Choosing N-representability conditions beyond P, Q and G: 5 electrons in 5 orbitals of the radical cation of 1,2,4,5-tetrazine

C₂H₂N₄⁺, the radical cation of 1,2,4,5-tetrazine (SMILES c1nncnn1, with its heavy atoms numbered from the left). Bond lengths in Å: N2–N3, N5–N6 1.24; N3–C4, C4–N5 1.33. We keep 5 electrons in 5 delocalized ROHF/6-31G* orbitals of the doublet, named by their main parts, and freeze the other 36. Filled in the mean field: 1 = π(N2–N3–C4) + π(C4–N5–N6), 2 = π(N2–N3–C4) − π(C4–N5–N6). Half filled: 3 = sp(N2) − sp(N3) + sp(N5) − sp(N6). Empty: 4 = p(N2) − p(N3) + p(N5) − p(N6), 5 = π*(N3–C4–N5).

H = Σ h_pq E_pq + ½ Σ (pq|rs)(E_pq E_rs − δ_qr E_ps), where E_pq = a_p†a_q + b_p†b_q, and a and b annihilate up and down electrons. Our bounds are for this finite model, defined by these rounded integrals, with h_pq = h_qp, (pq|rs) = (qp|rs) = (rs|pq) and all others zero. All energies are in millihartree.
h11 = −2177, h22 = −2099, h33 = −1971, h44 = −1799, h55 = −1700, h15 = −57, h23 = 2, h24 = 75, h34 = 2
(11|11) = 414, (11|22) = 344, (11|33) = 319, (11|44) = 349, (11|55) = 428, (22|22) = 379, (22|33) = 342, (22|44) = 384, (22|55) = 331, (33|33) = 366, (33|44) = 356, (33|55) = 320, (44|44) = 401, (44|55) = 340, (55|55) = 477
(12|12) = 96, (13|13) = 7, (14|14) = 67, (15|15) = 91, (23|23) = 10, (24|24) = 99, (25|25) = 51, (34|34) = 15, (35|35) = 9, (45|45) = 75
(11|15) = −4, (11|23) = −2, (11|24) = −70, (11|34) = 1, (22|15) = 45, (22|34) = 1, (33|15) = 31, (44|15) = 49, (55|15) = −36, (55|23) = −3, (55|24) = −78, (55|34) = 1
(12|13) = −2, (12|14) = −64, (12|25) = 59, (12|35) = −4, (12|45) = −80, (13|14) = 2, (13|25) = −2, (13|35) = 4, (13|45) = 2, (14|25) = −55, (14|35) = 3, (14|45) = 59, (15|23) = −1, (15|24) = −25, (23|24) = 3, (25|35) = −3, (25|45) = −55, (35|45) = 3

How cheaply can we bound the energy E of the lowest doublet to within 0.4? The variational 2-RDM (two-electron reduced density matrix) lower bound, or bootstrap, is a semidefinite program. Its unknowns are the one- and two-body moments (expectation values), and it minimizes ⟨H⟩ under conditions that the true state meets. The moments that it finds, the minimizer, need not be those of any state. They can be taken real, and averaged over spin rotations and the changes of orbitals' signs that leave H unchanged. For an open shell, averaging over rotations makes the program smaller but the bound weaker. We start with the sum rules ⟨N⟩ = 5, ⟨E_pq N⟩ = 5⟨E_pq⟩ and ⟨S²⟩ = ¾, and with ⟨O†O⟩ ≥ 0 for every O that removes two electrons (the P condition), adds two (Q) or moves one (G). At each step we try further conditions, going on to larger ones, up to a limit, if none gains much. We shortlist them by their results, and from that list keep the cheapest that meets the target, or else the cheapest that gains at least two thirds as much as the best.

For orbital 1, say, α1 = a1†a1, β1 = b1†b1, α1′ = 1 − α1, n1 = E11, m1 = 2 − n1, q1 = n1 − 1, S1 is its spin, and z1, s1 and d1 project on zero, single and double occupation. A configuration lists the number of electrons in each orbital. The upper bound comes from a trial state, here the lowest doublet eigenvector, at −7282.767. Its main configurations, with their weights rounded down, are 22100 94.7%, 20120 2.0%, 11111 1.7%, 02102 0.88%, 02120 0.27%, 20102 0.09%. Numbers are computed in floating point unless they are called proved. Proved bounds are rounded outwards. Unproved energies and gains can be off by 1 in their last digit, as we round them so that they add up. Working uses the printed numbers, an expectation value given without working uses the unrounded moments, and a 0 may be a small number rounded.

Step 1. P, Q and G give −7285.881, which leaves a gap of 3.114. We show a few of the moments, rounded, in units of 10⁻⁴. We mostly pick ones that differ a lot from the trial state's, or that a test below depends on.
moment | meaning | trial state | minimizer
d4 | orbital 4 doubly occupied | 240 | 265
z1 | orbital 1 empty | 121 | 158
S1·S3 | spin correlation of orbital 1 and orbital 3 | −3 | −297
S2·S3 | spin correlation of orbital 2 and orbital 3 | 2 | 125
S3·S4 | spin correlation of orbital 3 and orbital 4 | 2 | 143
E41² | a pair from orbital 1 to orbital 4 | −1038 | −1363
E41E52 | electrons from orbital 1 to orbital 4 and from orbital 2 to π*(N3–C4–N5) | 2238 | 2319
Against the trial state, the minimizer changes the terms of H that move no electrons by +3.03. Among the others, it saves most on moving a pair from orbital 1 to orbital 4 (−2.18), then two electrons from orbitals 1 and 2 to orbital 4 and π*(N3–C4–N5) (−1.22), then a pair from orbital 1 to π*(N3–C4–N5) (−0.97).

Erdahl's T1 condition is ⟨O†O + OO†⟩ ≥ 0 for any sum O of products of three annihilators. The three-body terms cancel. T2 is like T1, but for products of a creator followed by two annihilators. The negative eigenvalues of the whole T1 matrix, over spin orbitals, add up to −1510 in those units, with most weight on products of the orbitals 135 (24%), 234 (19%), 134 (13%) and 145 (10%). Those of T2 add up to −5725, led by 1†13 (10%), 3†15 (6%), 4†34 (5%) and 1†23 (5%).

To find the numbered tests, we scan thousands of simple inequalities at the minimizer, and pick a few that it breaks, favouring short ones with a large estimated gain.

(1) The spin of orbital 1 can't pair fully with orbitals 2, 3 and 4 at once. They have spin j ≤ 3/2, and its product with a spin ½ is at least −(j + 1)/2. So S1·(S2 + S3 + S4) ≥ −(5/4) s1.
⟨(5/4) s1 + S1·S2 + S1·S3 + S1·S4⟩ = (5/4)(142) + (−86) + (−297) + (−81) = −286.5, which is impossible. The trial state gives 46.

(2) The spin of orbital 3 can couple to orbital 4 only while that holds one electron, and S3·S4 is −¾ in a singlet and ¼ in a triplet. So S3·S4 ≤ ¼ s4.
⟨¼ s4 − S3·S4⟩ = ¼(157) − 143 ≈ −104, which is impossible. The trial state gives 43.

Braces limit O to some orbitals. Three sets in braces give the orbitals for each of O's three factors. Doublet or quartet limits O to that spin. We can ask that a few orbitals have a positive reduced density matrix, with only the electron numbers and spins that the other orbitals can complete. Its higher moments are new unknowns, shared with any other condition on those orbitals.
A condition's cost is its number of Lagrange multipliers: one for an equation or inequality, and r(r + 1)/2 for each spin block with r rows, which makes 1000 for P, Q and G. Its least eigenvalue is that of its matrix at the current minimizer, in the moments' units, with a row for each distinct product of operators. Its gain is the rise in the bound when we add it and solve again. A density matrix has a row for each allowed state. Higher moments are chosen to make the least eigenvalue as large as possible, even where kept conditions share them.
To search for good orbitals for a type of condition, we estimate the gains of many choices, solve with up to three of the most promising, and list the best. Other candidates may just take the orbitals of a numbered test. In all we solve with 13 conditions, and list 7.
condition | cost | least eigenvalue | gain
(1) alone | 1 | – | 0.094
density matrix of {3,4} | 15 | −52 | 0.161
(1) for every choice of orbitals | 20 | – | 0.121
T1 on {1,4,5} | 37 | −33 | 0.497
doublet T1 on {4,5}{1,2,4}{1,2,5} | 171 | −40 | 1.424
doublet T2 on {2,4,5}†{3}{1,4,5} | 171 | −148 | 0.318
T2 on {1,2}†{1,2}{4,5} | 172 | −49 | 0.805
We keep doublet T1 on {4,5}{1,2,4}{1,2,5}, and the gap falls to 1.690.

Step 2.
moment | meaning | trial state | minimizer
s3 | orbital 3 singly occupied | 9999 | 9671
S2·S3 | spin correlation of orbital 2 and orbital 3 | 2 | 108
S3·S4 | spin correlation of orbital 3 and orbital 4 | 2 | 140
E41² | a pair from orbital 1 to orbital 4 | −1038 | −1201
E52² | a pair from orbital 2 to π*(N3–C4–N5) | −615 | −840

The negative eigenvalues of T1 add up to −1146, led by 234 (34%), 135 (25%), 134 (16%) and 235 (13%). Those of T2 add up to −3803, led by 4†34 (8%), 2†23 (6%), 1†24 (5%) and 1†13 (5%).

(3) While orbital 3 holds one electron, the other orbitals have spin 0 or 1, to make ½ in all. Then S3·S = ½(S² + S3² − (S − S3)²) is ¾ or −¼. So S3·S ≤ ¾ s3.
⟨S3·S⟩ = ⟨¾ s3 + S1·S3 + S2·S3 + S3·S4 + S3·S5⟩ = ¾(9671) + (−135) + 108 + 140 + 7 ≈ 7373
⟨¾ s3 − S3·S⟩ = ¾(9671) − 7373 ≈ −120, which is impossible. The trial state gives 1.9.

(4) An odd number of electrons in orbitals 2, 3 and 4 leaves a net spin. With Y = m2 − q3 − n4 and T = S2 − S3 + S4, Y + 2Tz is odd, so its square is at least 1, and averaging over rotations gives 3Y² + 4T² ≥ 3.
⟨Y²⟩ = ⟨1 + m2 + n4 + 2 z2 − s3 + 2 d4 − 2 m2q3 − 2 m2n4 + 2 q3n4⟩ = 10000 + 667 + 676 + 2(260) − 9671 + 2(264) − 2(127) − 2(1097) + 2(−29) = 214
⟨T²⟩ = ⟨¾ s2 + ¾ s3 + ¾ s4 − 2 S2·S3 + 2 S2·S4 − 2 S3·S4⟩ = ¾(147) + ¾(9671) + ¾(149) − 2(108) + 2(45) − 2(140) ≈ 7069
⟨3Y² + 4T² − 3⟩ = 3(214) + 4(7069) − 30000 = −1082, which is impossible. The trial state gives 1835. Mixing in 1082/2917 ≈ 37% of the trial state would repair it, so alone it can close at most that much of the gap.

We solve with 10 conditions, and list 6.
condition | cost | least eigenvalue | gain
(4) alone | 1 | – | 0.056
(3) for every choice of orbitals | 5 | – | 0.710
doublet T1 on {3}{2,4}{2,3,4} | 21 | −150 | 0.308
(4) for every choice of orbitals | 30 | – | 0.080
T1 on {2,3,4} | 37 | −150 | 0.313
doublet T2 on {2,4}†{3}{2,3,4} | 55 | −146 | 0.206
We keep (3) for every choice of orbitals, and the gap falls to 0.980.

Step 3.
moment | meaning | trial state | minimizer
d4 | orbital 4 doubly occupied | 240 | 247
S1·S3 | spin correlation of orbital 1 and orbital 3 | −3 | −254
S3·S4 | spin correlation of orbital 3 and orbital 4 | 2 | 123
E41² | a pair from orbital 1 to orbital 4 | −1038 | −1134
E51² | a pair from orbital 1 to π*(N3–C4–N5) | −1897 | −1946

The negative eigenvalues of T1 add up to −978, led by 135 (29%), 234 (25%), 134 (17%) and 235 (9%). Those of T2 add up to −3566, led by 1†13 (12%), 4†34 (7%), 3†24 (7%) and 2†23 (6%).

(5) This tests the spins and occupations of orbitals 3 and 4 with the T2 operators u = b4†b3a4, v = b5†b3a5, w = α4a3 and x = β4a3, writing (u,v) for ⟨u†v + vu†⟩.
(u,u) = ⟨β3α4β4′ + β3′α4′β4⟩ = ⟨½ n4 − d4 − ⅔ S3·S4⟩ = ½(681) − 247 − ⅔(123) = 11.5
(v,v) = ⟨β3α5β5′ + β3′α5′β5⟩ = ⟨½ n5 − d5 − ⅔ S3·S5⟩ = ½(403) − 108 − ⅔(20) ≈ 80
(w,w) = ⟨α3α4 + α3′α4⟩ = ⟨½ n4⟩ = ½(681) = 340.5
(x,x) = ⟨α3β4 + α3′β4⟩ = ⟨½ n4⟩ = ½(681) = 340.5
(u,v) = ⟨−a4†b5†b4a5⟩ = ⟨⅔ S4·S5⟩ = ⅔(−91) ≈ −61
(u,w) = ⟨−a3†b4†b3a4⟩ = ⟨⅔ S3·S4⟩ = ⅔(123) = 82
(u,x) = ⟨a3†b4†b3a4⟩ = ⟨−⅔ S3·S4⟩ = −⅔(123) = −82
(v,w) = 0
(v,x) = 0
(w,x) = ⟨α4β4⟩ = ⟨d4⟩ = 247
For O = 2u + v − w + x, (O,O) = 4(11.5) + 80 + 340.5 + 340.5 + 4(−61) − 4(82) + 4(−82) − 2(0) + 2(0) − 2(247) = −587, which is impossible. The trial state gives 361.

We solve with 17 conditions, and list 8.
condition | cost | least eigenvalue | gain
doublet T2 on {4}†{3}{2,4} | 10 | −86 | 0.089
T1 on {2,3,4} | 37 | −106 | 0.150
T2 on {4,5}†{3}{4,5} | 46 | −94 | 0.110
density matrix of {2,3,4} | 103 | −12 | 0.250
density matrix of {3,4,5} | 103 | −11 | 0.137
T2 on {2,3,4}†{3}{2,3,4} | 141 | −123 | 0.169
doublet T1 on {2,4}{2,5}{1,2,3} | 171 | −102 | 0.175
T1 on {1,2,3,4} | 220 | −107 | 0.195
We keep the density matrix of {2,3,4}, and the gap falls to 0.730.

Step 4.
moment | meaning | trial state | minimizer
s3 | orbital 3 singly occupied | 9999 | 9933
z1 | orbital 1 empty | 121 | 137
m1n5 | holes in orbital 1 times electrons in π*(N3–C4–N5) | 556 | 593
S1·S3 | spin correlation of orbital 1 and orbital 3 | −3 | −92
E51² | a pair from orbital 1 to π*(N3–C4–N5) | −1897 | −1960
Against the trial state, the minimizer changes the terms of H that move no electrons by +1.05. Among the others, it saves most on moving a pair from orbital 1 to π*(N3–C4–N5) (−0.57), then a pair from orbital 1 to orbital 4 (−0.52), then an electron from orbital 1 to π*(N3–C4–N5) (−0.40).

The negative eigenvalues of T1 add up to −443, led by 135 (22%), 234 (15%), 145 (11%) and 134 (11%). Those of T2 add up to −1745, led by 2†15 (6%), 3†15 (6%), 1†13 (5%) and 5†24 (4%).

(6) This tests the amplitude for moving a pair from orbital 4 to π*(N3–C4–N5) with the T1 operators u = a1a5b5, v = a1a4b4 and w = a1a2b2.
(u,u) = ⟨α1α5β5 + α1′α5′β5′⟩ = ⟨½ m1 + d5 − ½ m1n5⟩ = ½(450) + 109 − ½(593) = 37.5
(v,v) = ⟨α1α4β4 + α1′α4′β4′⟩ = ⟨½ m1 + d4 − ½ m1n4⟩ = ½(450) + 245 − ½(348) = 296
(w,w) = ⟨α1α2β2 + α1′α2′β2′⟩ = ⟨1 − ½ m1 − m2 + z2 + ½ m1m2⟩ = 10000 − ½(450) − 632 + 226 + ½(241) = 9489.5
(u,v) = ⟨a5†b5†b4a4⟩ = ⟨½ E54²⟩ = ½(202) = 101
(u,w) = ⟨a5†b5†b2a2⟩ = ⟨½ E52²⟩ = ½(−618) = −309
(v,w) = ⟨a4†b4†b2a2⟩ = ⟨½ E42²⟩ = ½(−2867) = −1433.5
For O = 18u − 11v − w, (O,O) = 324(37.5) + 121(296) + 9489.5 − 396(101) − 36(−309) + 22(−1433.5) = −2953.5, which is impossible. The trial state gives 235.

(7) The spin of π*(N3–C4–N5) can couple to orbital 1 only while that holds one electron. So S1·S5 ≤ ¼ s1.
⟨¼ s1 − S1·S5⟩ = ¼(177) − 47 = −2.75, which is impossible. The trial state gives 0.9. So alone it can close at most 2.75/3.65 ≈ 75% of the gap.

We solve with 15 conditions, and list 9.
condition | cost | least eigenvalue | gain
(7) alone | 1 | – | 0.021
density matrix of {1,5} | 15 | −1.6 | 0.038
T1 on {1,3,5} | 37 | −28 | 0.004
T1 on {1,2,4,5} | 220 | −7.0 | 0.113
T1 on {1,2,3,4} | 220 | −5.2 | 0.014
density matrices of {1,2,5}, {1,4,5} and {2,4,5} | 309 | −1.2 | 0.242
doublet T1 on {2,4}{1,3,4,5}{1,3,4,5} | 406 | −42 | 0.263
doublet T2 on {1,2,4,5}†{1,5}{4,5} | 406 | −8.6 | 0.113
T2 on {1,2,4,5}†{1,5}{4,5} | 484 | −8.6 | 0.113
The last addition has cut the gain of T1 on {1,2,3,4} from 0.195 to 0.014. We keep the density matrices of {1,2,5}, {1,4,5} and {2,4,5}, and the gap falls to 0.488.

Step 5.
moment | meaning | trial state | minimizer
S1·S3 | spin correlation of orbital 1 and orbital 3 | −3 | −140
S3·S5 | spin correlation of orbital 3 and π*(N3–C4–N5) | −4 | 53
E51² | a pair from orbital 1 to π*(N3–C4–N5) | −1897 | −1938
E12E53 | electrons from orbital 2 to orbital 1 and from orbital 3 to π*(N3–C4–N5) | 5 | 75
E41E52 | electrons from orbital 1 to orbital 4 and from orbital 2 to π*(N3–C4–N5) | 2238 | 2263

The negative eigenvalues of T1 add up to −405, led by 135 (31%), 234 (13%), 125 (12%) and 134 (10%). Those of T2 add up to −1369, led by 3†15 (11%), 1†13 (11%), 5†35 (6%) and 4†15 (4%).

(8) This tests the amplitude for moving two electrons from orbitals 2 and 3 to orbital 1 and π*(N3–C4–N5) with the T1 operators u = a1a3b5, v = a2a3b3 and w = b1a3a5.
(u,u) = ⟨α1α3β5 + α1′α3′β5′⟩ = ⟨¼ m1 + ¼ n5 − ¼ m1q3 − ¼ m1n5 + ¼ q3n5 + ⅓ S1·S3 − ⅓ S1·S5 − ⅓ S3·S5⟩ = −15, which is already impossible
(v,v) = ⟨α2α3β3 + α2′α3′β3′⟩ = ⟨½ + ½ q3 − ½ s3 − ½ m2q3⟩ = 3
(w,w) = ⟨β1α3α5 + β1′α3′α5′⟩ = ⟨¼ m1 + ¼ n5 − ¼ m1q3 − ¼ m1n5 + ¼ q3n5 − ⅓ S1·S3 − ⅓ S1·S5 + ⅓ S3·S5⟩ = 113
(u,v) = ⟨a1†b5†b3a2⟩ = ⟨⅓ E12E53 + ⅙ E52E13⟩ = 19
(u,w) = ⟨−a1†b5†b1a5⟩ = ⟨⅔ S1·S5⟩ = 30
(v,w) = ⟨−a5†b1†b3a2⟩ = ⟨−⅙ E12E53 − ⅓ E52E13⟩ = −1
For O = 3u − 2v − w, (O,O) = 9(−15) + 4(3) + 113 − 12(19) − 6(30) + 4(−1) = −422, which is impossible. The trial state gives 307. So alone it can close at most 422/729 ≈ 58% of the gap.

We solve with 14 conditions, and list 7.
condition | cost | least eigenvalue | gain
(8) alone | 1 | – | 0.022
T1 on {1,3,5} | 37 | −53 | 0.012
(8) for every choice of orbitals | 120 | – | 0.022
doublet T2 on {2,4,5}†{3}{1,3,5} | 120 | −24 | 0.027
doublet T1 on {2,4}{1,3,4,5}{1,3,4,5} | 406 | −38 | 0.130
T2 on {3,5}†{1,2,5}{1,4,5} | 484 | −69 | 0.076
doublet T1 on {1,3,5}{3,4,5}{1,2,3,5} | 496 | −79 | 0.153
The last addition has raised the gain of T1 on {1,3,5} from 0.004 to 0.012. We keep doublet T1 on {2,4}{1,3,4,5}{1,3,4,5}, and the gap falls to 0.358.

T2′ extends T2 by letting each of its two squares add its own single annihilators, on any of the same orbitals, to O.
These five additions cost 994, and meet the target. Leaving out each addition in turn would lose 0.031, 0.072, 0.027, 0.109 and 0.130. So doublet T1 on {4,5}{1,2,4}{1,2,5}, the costliest that the target can spare, could now be dropped, which would save 171 and leave a gap of 0.389. For comparison, P, Q and G would leave 0.541 with all of T1 at a cost of 875, or 0.017 with all of T2′ at a cost of 10455.

For the member of the multiplet with Sz = S, which S₊ annihilates, instead of the average over rotations, P, Q and G alone would cost 2795 and leave an energy gap of 2.192.

For the conditions that we kept, the Lagrange multipliers write H as a constant plus terms with nonnegative expectation values (a sum-of-squares certificate, too long to print). Rounding them and the trial state, checking in exact arithmetic and rounding the result outwards proves −7283.126 ≤ E ≤ −7282.767.
Evaluating the certificate in the trial state shows where the remaining gap is, rounded so as to add up: 0.014 in P, 0.006 in Q, 0.186 in G, 0.012 in doublet T1 on {4,5}{1,2,4}{1,2,5}, 0.025 in (3) for every choice of orbitals, 0.009 in the density matrix of {2,3,4}, 0.017 in the density matrices of {1,2,5}, {1,4,5} and {2,4,5} and 0.089 in doublet T1 on {2,4}{1,3,4,5}{1,3,4,5}.